A quantum dot of six unit cubes in two layers

Layer 1:
· A ·
B C D

Layer 2:
· E ·
· F ·

Layers are stacked along z, with x to the right and y up the page. Bound the lowest eigenvalue λ of the continuum −∇² in the union of A to F, with ψ = 0 on its surface. Is the seven-point finite-difference eigenvalue a bound here?

Bounds are rounded outwards (lower ones down, upper ones up). Gaps come from the printed bounds.

Enlarging the dot lowers λ, so the enclosing 3×2×2 box gives λ ≥ π²(1/9 + 1/4 + 1/4) ≥ 6.031. The ball of the same volume 6, with a radius just under 1.1273, lies lower too (Faber–Krahn), so λ ≥ π²/1.1273² ≥ 7.766. Along a wall-to-wall chord of length ℓ, the kinetic energy is at least π²/ℓ² per unit probability. Summed over the axis-parallel chords through a point, 1/ℓ² is 1/9 + 1/4 + 1/4 = 11/18 in C; 1/4 + 1/4 + 1 = 3/2 in A, E and F; 1/9 + 1 + 1 = 19/9 in B and D. So λ ≥ 11π²/18 ≥ 6.031.

A plane section, which costs at least its own lowest level (certified separately), can replace two of the chords. Each cube then pays for its section and for the chord normal to it.

normal | sections and their lower bounds | a cheapest cube | λ ≥
x | ACEF 4.93; B, D 19.73 | C: 4.93 + π²/9 | 6.02
y | BCDF 8.10; AE 12.33 | C: 8.10 + π²/4 | 10.56
z | ABCD 8.10; EF 12.33 | A: 8.10 + π²/4 | 10.56

The inscribed 1×2×2 box ACEF gives λ ≤ 3π²/2 ≤ 14.81. A better trial state mixes the normalized ground states of two boxes, each extended by zero: u₁ on ACEF (1×2×2, level 14.81) and u₂ on BCD (3×1×1, level 20.84). Where they overlap, (∫uᵢuⱼ, ∫∇uᵢ·∇uⱼ) is (0.258, 1.56) for u₁u₂. These are rounded to the safe side, and ψ = 10u₁ + 3u₂ has ∫ψ² ≥ 124.48 and ∫|∇ψ|² ≤ 1762.16, so λ ≤ 14.16.

Hersch's method gives each shared face its own number p, and adds p∫ψ² over that face to the energy on one side and −p∫ψ² on the other, which changes nothing in total. Each cube then separates into intervals with these Robin coefficients at their ends (∞ at walls), and λ is at least the lowest cube's level. The table gives each interval's two coefficients and its ground state, with rounded constants and coordinates measured within the cube, and adds up the exact levels, each rounded down.

cube | x ends: ground state | y | z | level ≥
A | (∞, ∞): sin(πx) | (−1.2, ∞): sinh(0.790(1−y)) | (∞, 0.5): sin(1.84z) | 9.86 − 0.63 + 3.37 = 12.60
B | (∞, −2.7): sinh(2.67x) | (∞, ∞): sin(πy) | (∞, ∞): sin(πz) | −7.16 + 9.86 + 9.86 = 12.56
C | (2.7, 2.7): cos(1.91x − 0.96) | (∞, 1.2): sin(2.09y) | (∞, 1.2): sin(2.09z) | 3.64 + 4.37 + 4.37 = 12.38
D | (−2.7, ∞): sinh(2.67(1−x)) | (∞, ∞): sin(πy) | (∞, ∞): sin(πz) | −7.16 + 9.86 + 9.86 = 12.56
E | (∞, ∞): sin(πx) | (−0.5, ∞): sin(1.17(1−y)) | (−0.5, ∞): sin(1.17(1−z)) | 9.86 + 1.35 + 1.35 = 12.56
F | (∞, ∞): sin(πx) | (∞, 0.5): sin(1.84y) | (−1.2, ∞): sinh(0.790(1−z)) | 9.86 + 3.37 − 0.63 = 12.60

Hence λ ≥ 12.38, set by C, which beats the planes' 10.56. Subdividing tightens this. Each row below uses the optimal p on its grid for the lower bound, and Rayleigh–Ritz with piecewise triquadratic functions for the upper one. Graded parts grow as 1:3:5 from both ends.

parts per side | numbers p | functions | lower | upper | gap/upper | time
1 | 6 | 13 | 12.51 | 13.71 | 8.8% | 10 ms
2 equal | 96 | 219 | 12.65 | 13.48 | 6.2% | 40 ms
4 equal | 960 | 2359 | 12.96 | 13.37 | 3.1% | 0.2 s
4 graded | 960 | 2359 | 13.07 | 13.34 | 2.0% | 0.2 s
6 graded | 3456 | 8723 | 13.18 | 13.32 | 1.1% | 0.9 s

On a box, the seven-point Laplacian always underestimates λ. On this region it gives, in floating point:

spacing | inner points | eigenvalue | verdict
1/2 | 13 | 12.41 | too low
1/3 | 74 | 13.16 | too low
1/4 | 219 | 13.34 | too high
1/6 | 905 | 13.41 | too high
1/8 | 2359 | 13.41 | too high
1/12 | 8723 | 13.38 | too high

It errs on both sides, so it is no bound of either kind.